Rydberg blockade on a 22-site patch of the square lattice, at detuning Δ = 1

22 atoms sit on a square grid of spacing 1 (dots are empty):
  .  1  2  3  .
  .  4  5  6  .
  7  8  9 10 11
 12 13 14 15 16
  . 17 18 19  .
  . 20 21 22  .
A radius of 2.1 blockades 83 pairs. No such pair may be doubly excited. In units of half the Rabi frequency, H = −Σ σˣᵢ − Δk on the allowed configurations, where k counts excited atoms and Δ = 1. Bound the lowest energy E₀.

Bounds, including those on Hψ/ψ, ⟨k⟩ and the cliques' levels, are rounded outwards (lower ones down, upper ones up). Widths come from the printed bounds.

Keeping the blockade only inside the cliques {1,2,3,5}, {4,7}, {6,9,10,11,15}, {8,12,13,14,17}, {16,19}, {18,20,21,22} enlarges the space, which can only lower the energy. Each clique is then a superatom whose drive grows as √size, with lowest level −(1 + √(1 + 4×5))/2 > −2.792, −(1 + √(1 + 4×4))/2 > −2.562 and −(1 + √(1 + 4×2))/2 = −2, so E₀ ≥ −2×2.792 − 2×2.562 − 2×2 = −14.708.

Off-diagonal elements are ≤ 0, so E₀ ≥ min Hψ/ψ for any ψ > 0 (Barta). The N(k) configurations with k excitations leave at most F(k) atoms free to be excited. Take ψ = 0.67ᵏ. Then Hψ/ψ (last column) is lowest for an excited set that leaves the most free:
k | N | such a set | its free atoms | F | −k/0.67 − k − 0.67F ≥
0 | 1 | {} | {1…22} | 22 | −14.74
1 | 22 | {1} | {6,7,9…22} | 16 | −13.22
2 | 148 | {1,7} | {6,10,11,14…22} | 12 | −13.03
3 | 374 | {1,6,7} | {14,16…22} | 8 | −12.84
4 | 340 | {1,6,7,16} | {17,18,20,21,22} | 5 | −13.33
5 | 72 | {1,6,7,16,17} | {22} | 1 | −13.14
6 | 2 | {1,6,7,16,17,22} | {} | 0 | −14.96
So this ψ gives E₀ ≥ −14.96. From above, ψ = 0.6ᵏ weights the rows by N×0.36ᵏ ≈ 1, 7.92, 19.2, 17.4, 5.71, 0.435, 0.00435. The unrounded weights give ⟨k⟩ ≥ 2.392, so E₀ ≤ −(1 + 2/0.6)⟨k⟩ ≤ −10.36.

Now let ψ be any function of k. Barta gives E₀ ≥ −13.12 if every ratio r(k) = ψ(k+1)/ψ(k) has F(k)r(k) ≤ 13.12 − k − k/r(k−1). Rounding each down:
  r(0) = 13.12/22 → 0.596
  r(1) = (13.12 − 1 − 1/0.596)/16 → 0.652
  r(2) = (13.12 − 2 − 2/0.652)/12 → 0.671
  r(3) = (13.12 − 3 − 3/0.671)/8 → 0.706
  r(4) = (13.12 − 4 − 4/0.706)/5 → 0.69
  r(5) = (13.12 − 5 − 5/0.69)/1 → 0.873
and finally 13.12 − 6 − 6/0.873 ≈ 0.25 ≥ 0. This is a tridiagonal eigenproblem with squared off-diagonals (k+1)F(k) = 22, 32, 36, 32, 25, 6. Rayleigh's upper bound replaces F(k) by its mean (k+1)N(k+1)/N(k), giving 22, 2²×148/22 ≈ 26.9, 3²×374/148 ≈ 22.7, 4²×340/374 ≈ 14.5, 5²×72/340 ≈ 5.29, 6²×2/72 ≈ 1.00.

Or each excited atom brings its own factor:
atoms | neighbours | factor | true occupation ≈
1, 3, 20, 22 | 1: {2,3,4,5,8} | 0.8 | 0.23
7, 11, 12, 16 | 7: {4,8,9,12,13} | 0.86 | 0.25
2, 21 | 2: {1,3,4,5,6,9} | 0.57 | 0.08
4, 6, 17, 19 | 4: {1,2,5…9,13} | 0.77 | 0.13
5, 18 | 5: {1,2,3,4,6,8,9,10,14} | 0.28 | 0.04
8, 10, 13, 15 | 8: {1,4,5,7,9,10,12,13,14,17} | 0.34 | 0.03
9, 14 | 9: {2,4…8,10,11,13,14,15,18} | 0.32 | 0.05
Of the 959 configurations, none is worse than the first of these three:
  {5,7,11,18} excited, none free: −4 − 2/0.28 − 2/0.86 ≥ −13.469
  {2,7,11,14,20} excited, none free: −5 − 1/0.57 − 2/0.86 − 1/0.32 − 1/0.8 ≥ −13.455
  {3,4,11,12,18} excited, none free: −5 − 1/0.8 − 1/0.77 − 2/0.86 − 1/0.28 ≥ −13.446
So E₀ ≥ −13.469, against −14.96 with one factor.

Barta's and Rayleigh's bounds, each optimized separately, with parameters counted after symmetry and widths relative to the 4.896 that driving provably gains below −6:
  ψ(k), from the two tridiagonal eigenvalues (6 parameters): [−13.1133, −10.4428], 55%
  a factor per excited atom (7 parameters): [−13.4229, −10.7332], 55%
  × a function of k (12 parameters): [−12.2710, −10.7702], 31%
  × a factor per free atom (19 parameters): [−11.2605, −10.8762], 7.8%
  × pair factors at distance 2 in the blockade graph (45 parameters, 0.2 s): [−11.1170, −10.8837], 4.8%
  eigenvector (all 959 configurations): [−10.8961, −10.8960]

Elsewhere ψ(k) gives [−4.33, −4.02] at Δ = −4, [−10.14, −8.30] at Δ = 0, [−16.83, −13.46] at Δ = 2 and [−120.31, −120.05] at Δ = 20. For large Δ the ends approach −6Δ − 6/Δ and −6Δ − 1.00/Δ.